A moment bootstrap for the spinless t–V model on a chain with hexagons and six sites per cell at n = 1/2

Spinless fermions move on an infinite one-dimensional lattice with sites A, B, C, D, E and F in each cell. Each cell's bonds, with the far end's cell offset in brackets, are of three types:
  α: A–B, A–C, D–F, D–E(1)
  β: A–D
  γ: B–E, F–C(1)
Coordination numbers are 3 for A and D, and 2 for B, C, E and F.

  H = Σ_bonds [−t T_ij + V q_i q_j],

with T_ij = c†_i c_j + h.c. and q_i = n_i − ½. Here t = 1 and V = 1. There are n = 1/2 fermions per site, or 3 per cell, and e is the ground-state energy per site. Which families of operators raise the lower bound on e most?

Bounds on e are rounded outwards (lower ones down, upper ones up). Gaps and percentages come from the rounded bounds.

For any operators O_a, the matrix ⟨O_a† O_b⟩ is positive semidefinite. The expectation values (moments) of a ground state averaged over the symmetries of H, particle–hole included, obey this. So the least energy of all symmetric moments that do, and that have the given density, is a lower bound, which a sum of squares certifies. Sites are named by position, so B1 is site B of cell 1. The equations of motion
  [c(A0), H] = −[c(B0) + c(C0) + c(D0)] + [q(B0) + q(C0) + q(D0)] c(A0),
  [c(B0), H] = −[c(A0) + c(E0)] + [q(A0) + q(E0)] c(B0)
suggest which O to try.

Positive density matrices on single bonds, kept throughout, give e ≥ −1.45834. At that optimum the amplitudes g = ⟨c†_i c_j⟩ around site A have Σg² = 3 × 0.500² ≈ 0.750, above Pauli's limit ⟨n⟩(1 − ⟨n⟩) = 0.500 × 0.500 ≈ 0.250. Operators are taken from windows: those of radius 0 to 15, counted in bonds, around the sites A0 D0 F0 A1 B1 C1 D1 E1 hold 8, 12, 16, 18, …, 52 and 54 sites. Taking as O every c_i and c†_i in the largest window gives −0.99081. With windows of radius 0, 1, 2, 3, 5, 8, 12 and 15 this bound is −1.00785, −0.99768, −0.99422, −0.99261, −0.99138, −0.99092, −0.99082 and −0.99081.

Upper bounds come from trial states. Uncorrelated sites, filled at random, have energy 0. A Hartree–Fock state with about equal densities on equivalent sites gives e ≤ −0.80687. Matrix-product states of bond dimension 16 and 40 give e ≤ −0.81979 and −0.81980. A gap is the distance from a lower bound to −0.81980, relative to the energy 0.81980 gained over the uncorrelated sites.

Each round now tries every remaining family and keeps the best. One-site operators fill the window of radius 7, and the others that of radius 6, which has 30 bonds. Here a pair i, j is a bond; a triple i, j, k is any three connected sites; l is two bonds from i. Adjoints are included. The 7-site ρ is the density matrix of the sites A0 D0 F0 A1 B1 C1 E1. A ground state also has ⟨[H, O]⟩ = 0, which is tried for number-conserving O of low degree whose equation needs no new moments. Each entry is the rise of the rounded lower bound, in percent of the distance 0.17101 from −0.99081 to the upper bound, and 0 stands for anything under 0.05.
family | new moments at first | round 1 | round 2
{n_i, c†_i c_j} | 172 | 80.2 | 0.3
c_i c_j | 60 | 0 | 0
q_i c_j | 245 | 94.0 | kept
c†_i c_j c_k | 674 | 0 | 4.2
q_i q_j c_k | 704 | 86.3 | 3.7
c†_i c_l | 225 | 0 | 0
q_i c_l | 396 | 0 | 3.8
7-site ρ | 411 | 92.8 | 4.1
⟨[H, O]⟩ = 0 | 0 | no equations | 0
Once q_i c_j is in, the gain from c†_i c_j c_k grows from 0% to 4.2%. Once q_i c_j is in, the gain from q_i c_l grows from 0% to 3.8%. Most of what 7-site ρ offered in round 1 is also supplied by q_i c_j. Most of what q_i q_j c_k offered in round 1 is also supplied by q_i c_j.

In the ladder each row adds to those above it. The last columns are some uncertified means at one optimum. Sums and limits use their unrounded values.
added | moments | largest matrix | seconds for this solve alone | lower bound | gap | T_ij on α | q_i q_j on α | T_ij on β | T_ij on γ | q_i q_j on γ | Σg² | Pauli's limit
bonds only | 6 | 2 | <0.1 | −1.45834 | 78% | 1.000 | −0.250 | 1.000 | 1.000 | −0.250 | 0.750 | 0.250
c_i | 71 | 54 | <0.1 | −0.99081 | 21% | 0.608 | −0.250 | 0.382 | 0.691 | −0.250 | 0.221 | 0.250
q_i c_j | 316 | 114 | 0.2 | −0.83006 | 1.3% | 0.578 | −0.130 | 0.369 | 0.692 | −0.157 | 0.201 | 0.250
c†_i c_j c_k | 1325 | 234 | 4 | −0.82280 | 0.37% | 0.592 | −0.120 | 0.360 | 0.685 | −0.146 | 0.207 | 0.250

From the bound −0.82280 after round 2, leaving out c_i costs 0.21066; q_i c_j costs 0.16801; c†_i c_j c_k costs 0.00726.

Result: −0.82280 ≤ e ≤ −0.81980, a gap of 0.37%. The best mean-field energy found, −0.80687, is too high by 0.01293 to 0.01593.